Sum-rule bounds on the frontier π polarizability of proflavine

Proflavine, C₁₃H₁₁N₃, has the SMILES Nc1ccc2cc3ccc(N)cc3nc2c1, whose order numbers its heavy atoms. It is held planar, with these (y, z) in Å and their images under y → −y: N1 (4.80, 1.27), C2 (3.60, 0.58), C3 (3.64, −0.85), C4 (2.49, −1.58), C5 (1.21, −0.94), C6 (0, −1.64), C12 (−2.38, 1.23), C13 (−1.16, 0.51), N14 (0, 1.19), H on N1 (4.81, 2.28), H on N1 (5.68, 0.79). The other hydrogens lie on the outer bisectors, with C–H = 1.09 Å. Ĥ is the Coulomb Hamiltonian of 8 of its 18 valence π electrons (102 electrons in all are frozen) in 9 orbitals: π₆² π₇² π₈² π₉² of Hartree–Fock (RHF) in 6-31G, and the lowest 5 of the 7 virtual π combinations closest to the STO-3G space. Its rounded integrals define a finite-basis problem, not the continuum one. Energies are in Eh, with totals counted from E(RHF) = −661.806 Eh. The Fock levels are π₆ −0.353 (17% on C6), π₇ −0.337 (17% each on C12 and C16), π₈ −0.268 (17% each on C5 and C7), π₉ −0.254, π₁₀ 0.128 (25% on C6), π₁₁ 0.208 (20% each on C13 and C15), π₁₂ 0.248 (18% each on C4 and C8), π₁₃ 0.309 (17% on N14) and π₁₄ 0.334 (18% each on C10 and C2). Percentages are uncertified weights of orbitals on atoms and, below, of vectors in excitations i → a of the RHF determinant (only the largest are listed).

ψ is the lowest of 2676 ¹A₁ states (in C₂v). An excited state n, at ω above it, has strength s = |⟨n|Y|ψ⟩|², where Y sums the electrons' coordinates. Bound α_yy = 2Σs/ω, and likewise α_zz, in atomic units, from the sums m_k = Σsωᵏ, which are expectation values in ψ, and a sharp floor under ω. Bounds are rounded outwards. Widths are taken from the printed bounds; other table entries, intermediate steps and diagnostics use unrounded values.

Y takes ψ into 2616 excited ¹B₂ states, as 45% π₈ → π₁₀ and 36% π₉ → π₁₁. The lowest (65% π₈ → π₁₀) has ω ≥ Δ = 0.220. Both ψ and Δ come from an untimed diagonalization, and are then verified. The sums are m₀ = 22.1727, m₁ = 7.15946, m₂ = 2.48080 and m₃ = 0.980283. Putting every ω at Δ gives Unsöld's α_yy ≤ 2m₀/Δ = 44.345/0.220 ≈ 202. The mean is a₁ = m₁/m₀ = 0.32289, so by convexity α_yy ≥ 44.345/0.32289 ≈ 137. With the variance b₁² = m₂/m₀ − a₁² ≈ 0.00762, the worst case is a 2×2 matrix with elements a₁, b₁ and a* that has one level at Δ. That needs a* = 0.220 + 0.00762/(0.32289 − 0.220) ≈ 0.2941, so α_yy ≤ 44.345/(0.32289 − 0.00762/0.2941) ≈ 150. From m₃ the true element is a₂ ≈ 0.7374, and 44.345/(0.32289 − 0.00762/0.7374) ≈ 141.8 is a lower bound again. In general the sums through m_2k fix k Lanczos steps, and α_yy = 2m₀/(a₁ − b₁²/(a₂ − b₂²/…)). As the derivatives of 1/ω alternate in sign, this is too low when cut off after a_k (Gauss), and too high when closed by the a* that puts a pole at Δ (Radau):
k | a_k | b_k | a* | α_yy ≥ | ≤ | width/middle
1 | 0.3229 | 0.08732 | 0.2941 | 137 | 150 | 9.1%
2 | 0.7374 | 0.3311 | 0.4672 | 141.8 | 144.2 | 1.7%
3 | 0.8644 | 0.4469 | 0.7228 | 142.86 | 143.49 | 0.44%
4 | 1.124 | 0.4981 | 0.8376 | 143.18 | 143.37 | 0.13%
5 | 1.357 | 0.6344 | 0.9957 | 143.278 | 143.335 | 0.040%
6 | 1.551 | 0.7643 | 1.272 | 143.307 | 143.327 | 0.014%

The 6 steps take 42 ms. At k = 2, Gauss puts the rounded strengths 21.30 at 0.305 and 0.87 at 0.755, and Radau 4.54 at 0.220, 17.35 at 0.339 and 0.28 at 0.968. The uncertified spectrum's main lines are 2.26 at 0.221 (65% π₈ → π₁₀), 2.70 at 0.282 (59% π₇ → π₁₀) and 12.9 at 0.314 (45% π₉ → π₁₁). Radau's pole at Δ gives 29% of its bound, and the real level 14% of α_yy. The upper side has 35% of the unrounded slack. The oscillator strengths sum to 2m₁ = 14.3, against 8 active electrons, and Kirkwood's continuum formula 4m₀²/8 = 245.8 is no lower bound here: it exceeds the upper one.

Z takes ψ into 2675 excited ¹A₁ states, as 31% π₈ → π₁₁, 22% π₇ → π₁₂ and 22% π₉ → π₁₀. The lowest (80% π₉ → π₁₀) has ω ≥ Δ = 0.226. Here m₀ = 7.805, so α_zz ≤ 15.61/0.226 ≈ 69.1, and then:
k | a_k | b_k | a* | α_zz ≥ | ≤ | width/middle
1 | 0.3809 | 0.1033 | 0.2949 | 40.9 | 45.3 | 10%
2 | 0.6028 | 0.2837 | 0.4873 | 42.98 | 43.79 | 1.9%
3 | 0.7278 | 0.3442 | 0.7186 | 43.45 | 43.65 | 0.46%
4 | 1.099 | 0.4625 | 0.7889 | 43.565 | 43.613 | 0.11%

By each table's last row, the difference α_yy − α_zz lies in [99.694, 99.762], and its sign is settled at k = 1. At a frequency ν < 0.220, 2/ω becomes 1/(ω − ν) + 1/(ω + ν). At k = 6, the ν² coefficient of α_yy lies in [1638.3, 1644.4], and α_yy(ν) in:
ν | k = 1 | k = 2 | k = 6
0.066 | [143, 160] | [148.7, 152.3] | [150.864, 150.922]
0.13 | [163, 203] | [172, 184] | [178.81, 179.32]
0.2 | [222, 574] | [247, 396] | [292, 327]